A one-dimensional mixture of three Bose gases and one Fermi gas with contact repulsion

Spinless particles fill an infinite line, with ħ = 1, total density 1 and pair potentials λc δ(x − x′). We bound the ground-state energy per particle, E, at λ = 0.05, 0.2, 0.5 and 5.

Species | Density | Mass | c with A | c with B | c with C | c with D
A (boson) | 0.2 | 1 | 2 | 2 | 0 | 2
B (boson) | 0.4 | 1 | 2 | 4 | 1 | 6
C (boson) | 0.2 | 2 | 0 | 1 | 5 | 1
D (fermion) | 0.2 | 5 | 2 | 6 | 1 | –

Bounds on E and e(γ) are rounded outwards (lower ones down, upper ones up). Gaps come from the printed numbers.

A Lieb–Liniger gas of density n, inverse mass μ and coupling g has the energy density μn³e(γ)/2, with γ = g/(μn). Here e rises from γ at weak coupling to π²/3, and is enclosed from its integral equation, at the unrounded γ. The lowest state of any symmetry is bosonic, so this is a lower bound for any set of species that share μ and g. Split H into such pieces, where the μ's of those that hold a species add to at most its 1/mass, and the g's of those that hold a pair to at most its λc. The pieces' energies add to a lower bound. Like fermions never meet, so their coupling counts as ∞.

λ | Piece | n | μ | g | γ | e(γ) ≥ | Energy
0.05 | ABD | 0.8 | 0.13 | 0.1 | 0.962 | 0.62017 | 0.020639
0.05 | BCD | 0.8 | 0.061 | 0.05 | 1.02 | 0.65112 | 0.010168
0.05 | BD | 0.6 | 0.0076 | 0.0092 | 2.02 | 1.0563 | 0.000867
0.05 | B | 0.4 | 0.8014 | 0.0408 | 0.127 | 0.10905 | 0.002797
0.05 | C | 0.2 | 0.439 | 0.2 | 2.28 | 1.1429 | 0.002007
0.05 | D | 0.2 | 0.0014 | ∞ | ∞ | 3.2898 | 0.000018
So E ≥ 0.0364. Unused coupling: BD 0.1408.
0.2 | ABD | 0.8 | 0.1 | 0.19 | 2.38 | 1.173 | 0.0300
0.2 | BCD | 0.8 | 0.1 | 0.2 | 2.50 | 1.211 | 0.0310
0.2 | AB | 0.6 | 0.52 | 0.21 | 0.673 | 0.4676 | 0.0263
0.2 | B | 0.4 | 0.28 | 0.2 | 1.79 | 0.9733 | 0.0087
0.2 | C | 0.2 | 0.4 | 0.8 | 10.0 | 2.310 | 0.0037
So E ≥ 0.099. Unused coupling: AD 0.21, BD 0.81.
0.5 | ABD | 0.8 | 0.065 | 0.22 | 4.23 | 1.630 | 0.0271
0.5 | BCD | 0.8 | 0.135 | 0.5 | 4.63 | 1.705 | 0.0589
0.5 | AB | 0.6 | 0.62 | 0.778 | 2.09 | 1.081 | 0.0724
0.5 | A | 0.2 | 0.315 | 0.002 | 0.0317 | 0.02941 | 0.00004
0.5 | B | 0.4 | 0.18 | 0.502 | 6.97 | 2.039 | 0.0117
0.5 | C | 0.2 | 0.365 | 2 | 27.4 | 2.859 | 0.0042
So E ≥ 0.174. Unused coupling: AB 0.002, AD 0.78, BD 2.28.
5 | BCD | 0.8 | 0.2 | 5 | 31.3 | 2.907 | 0.1488
5 | AB | 0.6 | 0.8 | 9.85 | 20.5 | 2.736 | 0.2364
5 | A | 0.2 | 0.2 | 0.15 | 3.75 | 1.531 | 0.0012
5 | C | 0.2 | 0.3 | 20 | 333 | 3.250 | 0.0039
So E ≥ 0.390. Unused coupling: AB 0.15, AD 10, BB 5.15, BD 25.

From above, a group of species shares one Lieb–Liniger wavefunction, with μ averaged over its particles and g over its pairs. Groups that overlap are independent, and add the mean field λc n n′ for each two of their species. Separate domains divide the line; n is then the density inside one, and its energy is weighted by its share.

λ | Group | Domain (share) | n | μ | g | γ | e(γ) ≤ | Energy
0.05 | A | 1 (0.55) | 4/11 | 1 | 0.1 | 0.275 | 0.2187 | 0.00289
0.05 | C | 1 (0.55) | 4/11 | 0.5 | 0.25 | 1.38 | 0.8103 | 0.00536
0.05 | D | 1 (0.55) | 4/11 | 0.2 | ∞ | ∞ | 3.290 | 0.00870
0.05 | B | 2 (0.45) | 8/9 | 1 | 0.2 | 0.225 | 0.1830 | 0.02892
Mean field adds 0.01091, so E ≤ 0.0568.
0.2 | AB | 1 (0.71) | 60/71 | 1 | 26/45 | 0.684 | 0.4737 | 0.1015
0.2 | C | 1 (0.71) | 20/71 | 0.5 | 1 | 7.10 | 2.054 | 0.0081
0.2 | D | 2 (0.29) | 20/29 | 0.2 | ∞ | ∞ | 3.290 | 0.0313
Mean field adds 0.0225, so E ≤ 0.164.
0.5 | AB | 1 (0.77) | 60/77 | 1 | 13/9 | 1.85 | 0.9984 | 0.1819
0.5 | C | 1 (0.77) | 20/77 | 0.5 | 2.5 | 19.3 | 2.706 | 0.0091
0.5 | D | 2 (0.23) | 20/23 | 0.2 | ∞ | ∞ | 3.290 | 0.0498
Mean field adds 0.0519, so E ≤ 0.293.
5 | A | 1 (0.3) | 2/3 | 1 | 10 | 15.0 | 2.572 | 0.1143
5 | C | 1 (0.3) | 2/3 | 0.5 | 25 | 75.0 | 3.122 | 0.0694
5 | B | 2 (0.53) | 40/53 | 1 | 20 | 26.5 | 2.847 | 0.3243
5 | D | 3 (0.17) | 20/17 | 0.2 | ∞ | ∞ | 3.290 | 0.0911
So E ≤ 0.600.

Method | λ = 0.05 | λ = 0.2 | λ = 0.5 | λ = 5
E ≥, pieces of one species (0.03 s per λ) | 0.0182 | 0.045 | 0.071 | 0.118
E ≥, pieces of up to two species (0.08 s) | 0.0312 | 0.090 | 0.159 | 0.325
E ≥, pieces of up to three species (0.1 s) | 0.0364 | 0.099 | 0.174 | 0.390
E ≥, pieces of up to four species (0.1 s) | 0.0364 | 0.099 | 0.174 | 0.390
E ≤, all independent | 0.0603 | 0.214 | 0.492 | 4.319
E ≤, one group | 1.2173 | 1.218 | 1.218 | 1.218
E ≤, all apart | 0.0953 | 0.245 | 0.423 | 0.937
E ≤, best grouping | 0.0568 | 0.164 | 0.293 | 0.600
best gap/upper bound | 36% | 40% | 41% | 35%